Quenched free energy of a disordered three-state Potts chain in fields

Each site of an infinite chain has one of three colours. A step adds a site, with weight u, v or w for its colour, times x if it repeats the last one. Steps are independently of type A with (u, w) = (1, 4) or B with (u, w) = (4, 1), equally likely, and x = 3 and v = 1 throughout. Bound γ = lim ⟨ln Z⟩/N = −βf per step.

Bounds are rounded outwards (lower ones down, upper ones up), as are the least and greatest ratios below. Gaps come from the printed numbers.

The state is the last colour. From the old state (row) to the new (column), the transfer matrices are A = [3 1 4; 1 3 4; 1 1 12] and B = [12 1 1; 4 3 1; 4 1 3].

By Jensen, averaging Z itself bounds γ from above: (1/2)A + (1/2)B = [15 2 5; 5 6 5; 5 2 15]/2 has the characteristic polynomial λ³ − 18λ² + 90λ − 125 and top eigenvalue (13 + √69)/2 ≈ 10.6533, so γ ≤ 2.3659. Multiplying each type's matrix by some c > 0 only adds ⟨ln c⟩ to γ, but can improve this annealed bound (Morita). Here that gains nothing. Such weights on runs of 2, 3 and 4 steps give 2.3547, 2.35362 and 2.353485. From below, ln Z is convex in the entries' logarithms, so each entry may be replaced by its geometric mean: [6 1 2; 2 3 2; 2 1 6] has eigenvalue 8.7016, and γ ≥ 2.1635.

End the product of matrices with the column e = (1, 1, 2), which doesn't change γ. A step M after the k steps W multiplies Z by a weighted mean of the ratios of WMe's components to We's, whatever came earlier. So the mean logarithms of the least and greatest ratio bound γ.
k = 0: Ae = (12, 12, 26): 12 to 13; Be = (15, 9, 11): 11/2 to 15. So (1/2) ln 12 + (1/2) ln(11/2) ≤ γ ≤ (1/2) ln 13 + (1/2) ln 15, or 2.094 ≤ γ ≤ 2.637.
k = 1: AAe = (152, 152, 336): 38/3 to 168/13; ABe = (98, 86, 156): 6 to 49/6; BAe = (182, 110, 138): 182/15 to 138/11; BBe = (200, 98, 102): 102/11 to 40/3. So (1/4) ln(38/3) + (1/4) ln 6 + (1/4) ln(182/15) + (1/4) ln(102/11) ≤ γ ≤ (1/4) ln(168/13) + (1/4) ln(49/6) + (1/4) ln(138/11) + (1/4) ln(40/3), or 2.263 ≤ γ ≤ 2.445.
k = 2: AAAe = (1952, 1952, 4336): 244/19 to 271/21; AABe = (1004, 980, 2056): 257/42 to 251/38; ABAe = (1208, 1064, 1948): 604/49 to 487/39; ABBe = (1106, 902, 1522): 761/78 to 79/7; BAAe = (2312, 1400, 1768): 1156/91 to 884/69; BABe = (1418, 806, 946): 473/69 to 709/91; BBAe = (2432, 1196, 1252): 304/25 to 626/51; BBBe = (2600, 1196, 1204): 602/51 to 13. So 2.323 ≤ γ ≤ 2.384.
k = 3: AAAAe = (25152, 25152, 55936): 786/61 to 12.901; AAABe = (12216, 12168, 26656): 6.147 to 6.259; AABAe = (12480, 12192, 25648): 12.430 to 12.475; AABBe = (10308, 9900, 20272): 9.859 to 10.267; ABAAe = (15408, 13584, 24928): 12.754 to 12.797; ABABe = (8844, 7620, 13576): 6.969 to 7.322; ABBAe = (13500, 11028, 18652): 12.206 to 12.255; ABBBe = (13812, 11004, 18244): 11.986 to 12.489; BAAAe = (29712, 18000, 22768): 12.851 to 12.878; BAABe = (15084, 9012, 11164): 6.314 to 6.525; BABAe = (17508, 9972, 11740): 12.346 to 12.411; BABBe = (15696, 8652, 9892): 10.456 to 11.070; BBAAe = (30912, 15216, 15952): 483/38 to 12.742; BBABe = (18768, 9036, 9316): 7.440 to 7.718; BBBAe = (31632, 14568, 14680): 12.166 to 12.193; BBBBe = (33600, 15192, 15208): 12.631 to 168/13. The unrounded ratios give 2.343 ≤ γ ≤ 2.364.

Gaps are relative to the plain annealed bound's excess over the last row's midpoint, 0.0124.
k | sequences | γ ≥ | γ ≤ | gap | time
3 | 16 | 2.343 | 2.364 | 169% | <0.01 s
4 | 32 | 2.3501 | 2.3569 | 55% | <0.01 s
5 | 64 | 2.3523 | 2.3546 | 19% | <0.01 s
6 | 128 | 2.35309 | 2.35384 | 6.0% | <0.01 s
7 | 256 | 2.35334 | 2.35360 | 2.1% | <0.01 s
8 | 512 | 2.353426 | 2.353509 | 0.67% | <0.01 s
10 | 2,048 | 2.3534629 | 2.3534721 | 0.074% | 0.02 s
12 | 8,192 | 2.3534669 | 2.3534680 | 0.0089% | 0.06 s
14 | 32,768 | 2.35346742 | 2.35346754 | 0.00097% | 0.2 s

The periodic chain AB = [56 10 16; 40 14 16; 64 16 38] grows at 2.2442 per step, below γ. Long pure stretches, with eigenvalues 8 + 2√6 and 8 + 2√6, give 2.5571, above γ.